Squares of differential operators for a quartic dispersion

(a) On the line, with p = −i d/dx, let H = p⁴ + 6px²p + 6p² + 4x⁴ − 2x². Enclose E₀, the infimum of ⟨H⟩.
(b) As in (a), with H = p⁴ + 6px²p + 6p² + 4x⁴ − 3x².
(c) As in (a), with H = p⁴ + 6px²p + 6p² + 4x⁴ − 4x².

Bounds are rounded outwards (lower ones down, upper ones up). Gaps and percentages come from the rounded numbers as printed.

(a) H is real, so take ψ real. Products are reduced by parts: ∫fψψ′ = −½∫f′ψ², ∫fψ′ψ″ = −½∫f′ψ′² and ∫fψψ″ = ∫(½f″ψ² − fψ′²).

The squares
  ‖ψ″ − 2x²ψ + (7/4)ψ‖² = ⟨p⁴ + 4px²p − (7/2)p² + 4x⁴ − 7x² − 15/16⟩
  2‖xψ′‖² = ⟨2px²p⟩
  (19/2)‖ψ′ + (27/38)xψ‖² = ⟨(19/2)p² + (729/152)x² − 27/4⟩
  (31/152)‖xψ‖² = ⟨(31/152)x²⟩
add up to ⟨H − 123/16⟩, so E₀ ≥ 123/16 > 7.687.

Mixing xψ′ into the squares does better:
  ‖ψ″ + 2x²ψ + (79/25)xψ′ + (57/50)ψ‖² = ⟨p⁴ + (3741/625)px²p − (136/25)p² + 4x⁴ − (72/5)x² + 4243/2500⟩
  (9/625)‖xψ′ − (1/6)ψ‖² = ⟨(9/625)px²p + 7/2500⟩
  (286/25)‖ψ′ + (595/572)xψ‖² = ⟨(286/25)p² + (14161/1144)x² − 119/10⟩
  (123/5720)‖xψ‖² = ⟨(123/5720)x²⟩
These add up to ⟨H − 51/5⟩, so E₀ ≥ 51/5 = 10.2.

The state e^(−x²/2) has ⟨p⁴⟩ = 3/4, ⟨px²p⟩ = 3/4, ⟨p²⟩ = 1/2, ⟨x⁴⟩ = 3/4 and ⟨x²⟩ = 1/2, so E₀ ≤ 3/4 + 9/2 + 3 + 3 − 1 = 41/4 = 10.25.

So 10.200 ≤ E₀ ≤ 10.250, a gap of 0.67% of the height above the least value of H's Weyl symbol (7.48). Numerically (uncertified) E₀ ≈ 10.2327. On the same scale the lower bounds 7.687 and 10.200 miss it by 34% and 0.44%, and the upper by 0.23%.

(b) The squares
  ‖ψ″ − 2x²ψ + 2ψ‖² = ⟨p⁴ + 4px²p − 4p² + 4x⁴ − 8x²⟩
  2‖xψ′‖² = ⟨2px²p⟩
  10‖ψ′ + (7/10)xψ‖² = ⟨10p² + (49/10)x² − 7⟩
  (1/10)‖xψ‖² = ⟨(1/10)x²⟩
add up to ⟨H − 7⟩, so E₀ ≥ 7.

Mixing xψ′ into the squares does better:
  ‖ψ″ + 2x²ψ + (79/25)xψ′ + (27/25)ψ‖² = ⟨p⁴ + (3741/625)px²p − (133/25)p² + 4x⁴ − (366/25)x² + 1096/625⟩
  (9/625)‖xψ′ + (17/9)ψ‖² = ⟨(9/625)px²p + 136/5625⟩
  (283/25)‖ψ′ + (286/283)xψ‖² = ⟨(283/25)p² + (81796/7075)x² − 286/25⟩
  (557/7075)‖xψ‖² = ⟨(557/7075)x²⟩
These add up to ⟨H − 2174/225⟩, so E₀ ≥ 2174/225 > 9.662.

The state e^(−x²/2) has ⟨p⁴⟩ = 3/4, ⟨px²p⟩ = 3/4, ⟨p²⟩ = 1/2, ⟨x⁴⟩ = 3/4 and ⟨x²⟩ = 1/2, so E₀ ≤ 3/4 + 9/2 + 3 + 3 − 3/2 = 39/4 = 9.75.

So 9.662 ≤ E₀ ≤ 9.750, a gap of 1.2% of the height above the least value of H's Weyl symbol (7.31). Numerically (uncertified) E₀ ≈ 9.7427. On the same scale the lower bounds 7.000 and 9.662 miss it by 38% and 1.1%, and the upper by 0.10%.

(c) The squares
  ‖ψ″ − 2x²ψ + 2ψ‖² = ⟨p⁴ + 4px²p − 4p² + 4x⁴ − 8x²⟩
  2‖xψ′‖² = ⟨2px²p⟩
  10‖ψ′ + (5/8)xψ‖² = ⟨10p² + (125/32)x² − 25/4⟩
  (3/32)‖xψ‖² = ⟨(3/32)x²⟩
add up to ⟨H − 25/4⟩, so E₀ ≥ 25/4 = 6.25.

Mixing xψ′ into the squares does better:
  ‖ψ″ + 2x²ψ + (79/25)xψ′ + (26/25)ψ‖² = ⟨p⁴ + (3741/625)px²p − (131/25)p² + 4x⁴ − (74/5)x² + 1122/625⟩
  (9/625)‖xψ′ + (7/3)ψ‖² = ⟨(9/625)px²p + 28/625⟩
  (281/25)‖ψ′ + (275/281)xψ‖² = ⟨(281/25)p² + (3025/281)x² − 11⟩
  (49/1405)‖xψ‖² = ⟨(49/1405)x²⟩
These add up to ⟨H − 229/25⟩, so E₀ ≥ 229/25 = 9.16.

The state e^(−x²/2) has ⟨p⁴⟩ = 3/4, ⟨px²p⟩ = 3/4, ⟨p²⟩ = 1/2, ⟨x⁴⟩ = 3/4 and ⟨x²⟩ = 1/2, so E₀ ≤ 3/4 + 9/2 + 3 + 3 − 2 = 37/4 = 9.25.

So 9.160 ≤ E₀ ≤ 9.250, a gap of 1.2% of the height above the least value of H's Weyl symbol (7.24). Numerically (uncertified) E₀ ≈ 9.2374. On the same scale the lower bounds 6.250 and 9.160 miss it by 41% and 1.1%, and the upper by 0.17%.